Where are the electrons of Fr¹⁷⁺?

The francium ion Fr¹⁷⁺ has 70 electrons and a fixed nucleus, with H = Σᵢ(−½∇ᵢ² − 87/rᵢ) + W (continuum, nonrelativistic, atomic units), where W sums 1/rᵢⱼ over 2415 pairs. Let n count the electrons within R of the nucleus. Bound ⟨n⟩ in an exact ground state, of energy E, for R = 0.023, 0.079, 0.21, 0.64 and 1.2 bohr.

Bounds are rounded outwards (lower ones down, upper ones up). The gap and percentages come from the printed numbers.

The Hartree–Fock determinant [Xe] 4f¹⁴ 5d² ³F gives E ≤ −22380. So for any number t, a lower bound L on H + tn gives, in the ground state, t⟨n⟩ ≥ L − E ≥ L + 22380. Smearing the 70 electrons to Gaussians of width s lowers their repulsion, and their difference from a screening charge (charges q shaped like exp(−r²/a²)) has a positive Coulomb energy. Dropping that square gives Onsager's inequality W ≥ Σᵢu(rᵢ) − D, with u(r) = maxₛ[Σq erf(r/√(a² + s²))/r − 1/(√(2π)s)] and D = ΣΣqq′/√(π(a² + a′²)). That leaves independent electrons, whose lowest levels we add up. At t = 0, (q, a) = (3.4, 0.023), (13.7, 0.084), (31, 0.25), (21.6, 0.57) gives D ≤ 7785.01 (the unrounded sum of self-energies near 201, 891, 1534, 327 and cross terms near 603, 474, 145, 1817, 580, 1214). At a few radii, with one term for each Gaussian and the smeared electron's self-energy last, adding the terms as rounded:

r | best s | u(r) | screened charge 87 − ru
0.01 | 0.012 | 141 + 181 + 140 + 43 − 33 = 472 | 82.3
0.03 | 0.017 | 98 + 173 + 139 + 43 − 23 = 430 | 74.1
0.1 | 0.036 | 34.0 + 120.3 + 131.6 + 42.2 − 11.1 = 317.0 | 55.3
0.3 | 0.086 | 11.3 + 45.6 + 92.1 + 38.8 − 4.6 = 183.2 | 32.0
1 | 0.34 | 3.40 + 13.70 + 30.98 + 20.88 − 1.17 = 67.79 | 19.2

Lower bounds on the filled levels of −½∇² − 87/r + u are 1s² −3328.42, 2s² −585.82, 2p⁶ −567.92, 3s² −155.80, 3p⁶ −146.74, 3d¹⁰ −129.36, 4s² −48.08, 4p⁶ −43.89, 4d¹⁰ −35.97, 4f¹⁴ −25.03, 5s² −19.29, 5p⁶ −17.60, 5d² −14.57, so E ≥ −14964.58 − 7785.01 ≥ −22750. That gap, 370 or 1.7% of the upper bound's size, gets divided by t, so t can't be small, while a large t distorts the atom.

The term tn is a barrier of radius R for t > 0, which bounds the count from below, and a well for t < 0, which bounds it from above. The screening is refitted each time. The table has the best t tried from a round series, and, if that gives information, a smaller and a larger one.

R | t | L | count
0.023 | 700 | −21413 | ≥ 1.3
0.023 | 1500 | −20035 | ≥ 1.5
0.023 | 3000 | −17961 | ≥ 1.4
0.023 | −700 | −24220 | ≤ 2.7
0.023 | −1500 | −26091 | ≤ 2.5
0.023 | −3000 | −30375 | ≤ 2.7
0.079 | 150 | −21314 | ≥ 7.1
0.079 | 300 | −20014 | ≥ 7.8
0.079 | 700 | −17407 | ≥ 7.1
0.079 | −150 | −24335 | ≤ 13.1
0.079 | −300 | −26098 | ≤ 12.4
0.079 | −700 | −31820 | ≤ 13.5
0.21 | 50 | −21402 | ≥ 19.5
0.21 | 100 | −20168 | ≥ 22.1
0.21 | 200 | −18223 | ≥ 20.7
0.21 | −50 | −24223 | ≤ 36.9
0.21 | −100 | −25869 | ≤ 34.9
0.21 | −200 | −29700 | ≤ 36.6
0.64 | 20 | −21582 | ≥ 39.9
0.64 | 50 | −20145 | ≥ 44.7
0.64 | 100 | −18483 | ≥ 38.9
0.64 | −150 | −32883 | ≤ 70.1 (no information)
0.64 | −300 | −43346 | ≤ 69.9
0.64 | −700 | −71318 | ≤ 69.92
1.2 | 15 | −21753 | ≥ 41.8
1.2 | 30 | −20859 | ≥ 50.7
1.2 | 70 | −18967 | ≥ 48.7
1.2 | −700 | −71737 | ≤ 70.6 (no information)

For the barrier of height 300 and radius 0.079, (q, a) = (3.1, 0.023), (13.1, 0.096), (32.7, 0.26), (20.8, 0.61) gives D ≤ 7224.44 and, per electron, the lower bounds 1s² −3069.66, 2s² −446.30, 2p⁶ −389.53, 3s² −133.40, 3p⁶ −123.09, 3d¹⁰ −119.87, 4s² −43.45, 4p⁶ −39.53, 4d¹⁰ −33.89, 4f¹⁴ −27.78, 5s² −18.13, 5p⁶ −16.56, 5d² −14.09, so H + tn ≥ −12788.84 − 7224.44 ≥ −20014. Hence ⟨n⟩ ≥ (−20014 + 22380)/300 ≥ 7.8.

For the well of depth 300 and radius 0.079, (q, a) = (2.9, 0.021), (15.5, 0.071), (29.1, 0.24), (22.2, 0.54) gives D ≤ 8476.15 and, per electron, the lower bounds 1s² −3583.03, 2p⁶ −782.47, 2s² −766.50, 3s² −169.36, 3d¹⁰ −163.46, 3p⁶ −158.86, 4s² −50.42, 4p⁶ −46.03, 4d¹⁰ −42.75, 4f¹⁴ −22.58, 5s² −19.83, 5p⁶ −18.09, 5d² −16.07, so H + tn ≥ −17621.34 − 8476.15 ≥ −26098. Hence ⟨n⟩ ≤ (−26098 + 22380)/(−300) ≤ 12.4. Keeping the screening of t = 0 would give only 12.6.

Taking the best rows, and that the count lies between 0 and 70:

R | subshells with ⟨r⟩ < R | determinant's count | certified count | enclosed charge 87 − ⟨n⟩
0.023 | 1s | 2.0 | 1.5 to 2.5 | 84.5 to 85.5
0.079 | 1s 2s 2p | 9.9 | 7.8 to 12.4 | 74.6 to 79.2
0.21 | 1s 2s 2p 3s 3p 3d | 27.7 | 22.1 to 34.9 | 52.1 to 64.9
0.64 | 1s 2s 2p 3s 3p 3d 4s 4p 4d 4f | 60.1 | 44.7 to 69.9 | 17.1 to 42.3
1.2 | 1s 2s 2p 3s 3p 3d 4s 4p 4d 4f 5s 5p 5d | 69.1 | 50.7 to 70.0 | 17.0 to 36.3

The intervals span 50%, 46%, 46%, 42% and 28% of the determinant's counts. On average at most 19.3 electrons lie beyond 1.2 bohr.